The head of the 2 ← 0 band of ¹²⁷I³⁷Cl

For the ¹Σ⁺ state of ¹²⁷I³⁷Cl, let ρ = r/(2.338 Å) > 0 be the scaled bond length and z = 1 − 1/ρ. At rotational quantum number J, in cm⁻¹,

H_J = 0.1077(−d²/dρ² + J(J + 1)/ρ²) + V, V = 326900z² − 510000z³ − 481000z⁴ − 1793000z⁵ + 33000000z⁶.

The constant B = 0.1077 belongs to the reduced mass 28.627 u. V was fitted to CCSD(T)/def2-TZVPP energies from 2.14 to 2.65 Å (rms error 1 cm⁻¹ about its unrounded minimum) and made to keep a single well outside that range; the rounded numbers define H_J.

Its eigenvalues are E(v, J), v = 0, 1, …. The R branch has lines R(J) = E(2, J + 1) − E(0, J). Find a J at which they stop rising and turn back, and prove it. All claims are about this model, not about experiment.

Bounds, including derived ones, are rounded outwards (lower ones down, upper ones up). Widths come from the rounded bounds, not all of which are printed.

An uncertified grid solution has rotational constants B₀ = 0.1074611 and B₂ = 0.1064919. With m = J + 1 the lines are then near 741.32 + 0.213953m − 0.0009692m², highest at J ≈ 109.4. The centrifugal term −4Dm³, with D = 0.1077²/326900 = 3.55×10⁻⁸, moves this to 106.8, and the grid's own lines peak at J = 106. A proof needs opposite signs for

R(106) − R(105) = E(2, 107) − E(2, 106) − E(0, 106) + E(0, 105),
R(107) − R(106) = E(2, 108) − E(2, 107) − E(0, 107) + E(0, 106).

Upper bounds alone decide neither. Sharp lower bounds up to v = 2 need a rough one on v = 3. Sturm's theorem gives V ≥ 243000z² on z < 1. This Kratzer potential has the exact levels 243000·(1 − g/n²), with g = 243000/0.1077 = 2256267.41 and n = v + ½ + √(g + (J + ½)²). Hence E(3, 105) ≥ 2313 (n = 1509.288053), E(3, 106) ≥ 2335.4 (n = 1509.358446), E(3, 107) ≥ 2358.1 (n = 1509.429500) and E(3, 108) ≥ 2381 (n = 1509.501215).

At J = 107, the 3 functions ρ^(1713.2 + k) exp(−1700ρ), k = 0, 1, 2, have Ritz values θ = 1424.298, 1790.997, 2154.677, rounded up. The residuals (H − θᵢ)φᵢ of the Ritz vectors have the Gram matrix

G ≈ [40.763, −13.522, 0.40768; −13.522, 161.27, −42.764; 0.40768, −42.764, 396.05].

The distances to 2358.1 are d = 933.80, 567.10, 203.42. Lehmann's lower bounds are the eigenvalues of the matrix form of Temple's formula,

θᵢδᵢⱼ − Gᵢⱼ/√(dᵢdⱼ) ≈ [1424.254, 0.019, −0.001; 0.019, 1790.712, 0.126; −0.001, 0.126, 2152.730],

namely E(0, 107) ≥ 1424.254, E(1, 107) ≥ 1790.712 and E(2, 107) ≥ 2152.729.

The table's first two rows take their upper bounds from ρ^1713.2 to ρ^1715.2, times exp(−1700ρ), and each later row adds one power at either end. Widths of enclosures are relative to 2B = 0.2154, the spacing of lines near the band's origin. Bounds that are not printed are kept to 7 decimals. Lehmann's times leave out optimizing the Kratzer potential and the exponents.

lower bounds | width of E(0, 107) | width of E(2, 107) | R(106) − R(105) | R(107) − R(106) | time
Kratzer | 11900% | 53700% | [−142, 142] | [−142, 142] | 200 ms
Lehmann, 3 functions | 20% | 904% | [−2.0, 2.0] | [−2.0, 2.0] | 30 ms
Lehmann, 5 functions | 0.011% | 884% | [−2.0, 2.0] | [−2.0, 2.0] | 30 ms
Lehmann, 7 functions | 0.00019% | 1.2% | [−0.0026, 0.0028] | [−0.0047, 0.0007] | 30 ms
Lehmann, 9 functions | 4.6×10⁻⁵% | 0.032% | [0.00002, 0.00016] | [−0.00209, −0.00194] | 40 ms
Lehmann, 11 functions | 4.6×10⁻⁵% | 0.0010% | [0.0000911, 0.0000956] | [−0.0020139, −0.0020094] | 40 ms
Lehmann, 13 functions | 4.6×10⁻⁵% | 4.6×10⁻⁵% | [0.0000932, 0.0000936] | [−0.0020118, −0.0020114] | 50 ms

Both signs are first decided with 9 functions. The last row gives

J | E(0, J) | E(2, J + 1) | R(J)
105 | [1378.8283394, 1378.8283395] | [2131.7036348, 2131.7036349] | [752.8752953, 752.8752955]
106 | [1401.4398391, 1401.4398392] | [2154.3152279, 2154.3152280] | [752.8753887, 752.8753889]
107 | [1424.2613851, 1424.2613852] | [2177.1347623, 2177.1347624] | [752.8733771, 752.8733773]

So the R branch of ¹²⁷I³⁷Cl turns back at J = 106, about 11.6 cm⁻¹ above the band's origin. The rigid estimate 109.4 is 3 lines too late, and the corrected one, 106.8, is 1 line too late.

Gaps and ratios use the printed bounds unless stated. Intermediate decimals and uncertified values are each rounded from full precision.